Which solvable potential comes closest to the smeared Cornell potential for charmonium?

In the continuum in three dimensions, H = −0.625∇² + V(r), in GeV and GeV⁻¹, for two quarks of mass 1.6, with V(r) = −0.6 erf(2r)/r + 0.18r. With n radial nodes, bound the levels (n = 0, ℓ = 3), (n = 1, ℓ = 2), (n = 2, ℓ = 1) and (n = 3, ℓ = 0) by pointwise comparison with solvable potentials. Errors, in brackets, are relative to the kinetic energy.

Bounds are rounded outwards (lower ones down, upper ones up). Errors and the gap come from the printed numbers.

Let U be V plus the centrifugal term. If U − W ≥ c everywhere, min–max puts each level above c plus W's level, and U − W ≤ c puts it below. Each c is proved in interval arithmetic, for rounded parameters. Only some of the forms tried are listed. On each side the last is the best, leaving aside any that barely improves on a simpler one. Errors are measured from the middle of the node count's interval.

For n = 0, ℓ = 3, U = −0.6 erf(2r)/r + 0.18r + 7.5/r², and a validated node count gives 1.24725 < E < 1.24726, with a kinetic energy near 0.504.
- The Coulomb form, W = 0.625[s(s − 1)/r² − b/r], has the level 0.625[−b²/(2n + 2s)²]. With s = 4 and b = 7.03: W = 7.5/r² − 4.39375/r and U − W ≥ 1.6527, tightest at r ≈ 4.6. Adding 0.625[−(7.03/8)²] ≈ −0.4826 gives E ≥ 1.170 (15%).
- The Pöschl–Teller form, W = 0.625[α²s(s − 1)/sinh²(αr) − α²b(b + 1) sech²(αr)], has the level 0.625[−α²(b − s − 2n)²] if b > s + 2n. With α = 0.12, s = 3.66 and b = 14.4: W = 0.0876204/sinh²(0.12r) − 1.99584 sech²(0.12r) and U − W ≥ 2.28198, tightest at r ≈ 6.0. Adding 0.625[−(0.12·10.74)²] ≈ −1.03813 gives E ≥ 1.2438 (0.69%).
- From below, the search found no gain from moving s away from 4 in the Coulomb form.
- The oscillator form, W = 0.625[s(s − 1)/r² + b²r²], has the level 0.625[b(4n + 2s + 1)]. With s = 4 and b = 0.181: W = 7.5/r² + 0.020475625r² and U − W ≤ 0.2682, tightest at r ≈ 5.0. Adding 0.625[0.181·9] ≈ 1.0181 gives E ≤ 1.287 (7.9%).
- The trigonometric Rosen–Morse form, W = 0.625[s(s − 1)α²/sin²(αr) − bα cot(αr)], has the level 0.625[−b²/(2n + 2s)² + α²(n + s)²] inside a wall at π/α. With α = 0.2, s = 5.01 and b = 7.51: W = 0.5022525/sin²(0.2r) − 0.93875 cot(0.2r) and U − W ≤ 0.97524, tightest at r ≈ 3.6 and 6.2. Adding 0.625[1.002² − (7.51/10.02)²] ≈ 0.27641 gives E ≤ 1.2517 (0.88%).
- From above, the search found no gain from moving s away from 4 in the oscillator form.
The gap is 1.6%. This is how far the two best curves lie from U:
r | 2.5 | 3.6 | 4.8 | 6.2 | 7.7
probability inside r | 2% | 16% | 50% | 85% | 98%
Pöschl–Teller, below | 0.00962 | 0.00195 | 0.00249 | 0.00007 | 0.01349
trigonometric Rosen–Morse, above | 0.03201 | 0.00004 | 0.00193 | 0.00001 | 0.01448

For n = 1, ℓ = 2, U = −0.6 erf(2r)/r + 0.18r + 3.75/r², and a validated node count gives 1.39995 < E < 1.39996, with a kinetic energy near 0.559.
- Coulomb, with s = 3 and b = 7.02: W = 3.75/r² − 4.3875/r and U − W ≥ 1.6513, tightest at r ≈ 4.6. Adding 0.625[−(7.02/8)²] ≈ −0.4813 gives E ≥ 1.170 (41%).
- Pöschl–Teller, with α = 0.12, s = 2.65 and b = 14.9: W = 0.0393525/sinh²(0.12r) − 2.13219 sech²(0.12r) and U − W ≥ 2.33584, tightest at r ≈ 2.3 and 7.0. Adding 0.625[−(0.12·10.25)²] ≈ −0.94556 gives E ≥ 1.3902 (1.7%).
- Oscillator, with s = 3 and b = 0.166: W = 3.75/r² + 0.0172225r² and U − W ≤ 0.3613, tightest at r ≈ 5.7. Adding 0.625[0.166·11] ≈ 1.1413 gives E ≤ 1.503 (18%).
- Trigonometric Rosen–Morse, with α = 0.22, s = 3.8 and b = 5.89: W = 0.32186/sin²(0.22r) − 0.809875 cot(0.22r) and U − W ≤ 0.9539, tightest at r ≈ 2.4 and 6.8. Adding 0.625[1.056² − (5.89/9.6)²] ≈ 0.4617 gives E ≤ 1.416 (2.9%).

For n = 2, ℓ = 1, U = −0.6 erf(2r)/r + 0.18r + 1.25/r², and a validated node count gives 1.5488 < E < 1.5489, with a kinetic energy near 0.613.
- Coulomb, with s = 2 and b = 6.97: W = 1.25/r² − 4.35625/r and U − W ≥ 1.6445, tightest at r ≈ 4.6. Adding 0.625[−(6.97/8)²] ≈ −0.4744 gives E ≥ 1.170 (62%).
- Pöschl–Teller, with α = 0.13, s = 1.65 and b = 13.9: W = 0.01132828125/sinh²(0.13r) − 2.187599375 sech²(0.13r) and U − W ≥ 2.2375, tightest at r ≈ 1.5 and 7.4. Adding 0.625[−(0.13·8.25)²] ≈ −0.7189 gives E ≥ 1.518 (5.0%).
- Oscillator, with s = 2 and b = 0.154: W = 1.25/r² + 0.0148225r² and U − W ≤ 0.4515, tightest at r ≈ 6.6. Adding 0.625[0.154·13] ≈ 1.2513 gives E ≤ 1.703 (25%).
- Trigonometric Rosen–Morse, with α = 0.23, s = 2.77 and b = 5: W = 0.16210213125/sin²(0.23r) − 0.71875 cot(0.23r) and U − W ≤ 1.0147, tightest at r ≈ 1.7 and 7.6. Adding 0.625[1.0971² − (5/9.54)²] ≈ 0.5806 gives E ≤ 1.596 (7.7%).

For n = 3, ℓ = 0, U = −0.6 erf(2r)/r + 0.18r, and a validated node count gives 1.6966 < E < 1.6967, with a kinetic energy near 0.662.
- Pöschl–Teller, with α = 0.16, s = 0.74 and b = 12.1: W = −0.0030784/sinh²(0.16r) − 2.53616 sech²(0.16r) and U − W ≥ 2.0416, tightest at r ≈ 0.61 and 7.9. Adding 0.625[−(0.16·5.36)²] ≈ −0.4597 gives E ≥ 1.581 (17%).
- Oscillator, with s = 1 and b = 0.146: W = 0.0133225r² and U − W ≤ 0.5221, tightest at r ≈ 7.2. Adding 0.625[0.146·15] ≈ 1.3688 gives E ≤ 1.891 (29%).
- Trigonometric Rosen–Morse, with α = 0.24, s = 1.8 and b = 3.96: W = 0.05184/sin²(0.24r) − 0.594 cot(0.24r) and U − W ≤ 1.0936, tightest at r ≈ 1.0 and 8.4. Adding 0.625[1.152² − (3.96/9.6)²] ≈ 0.7231 gives E ≤ 1.817 (18%).

By these comparisons, the step from (n = 0, ℓ = 3) up to (n = 1, ℓ = 2) is between 0.138 and 0.173, which proves their order.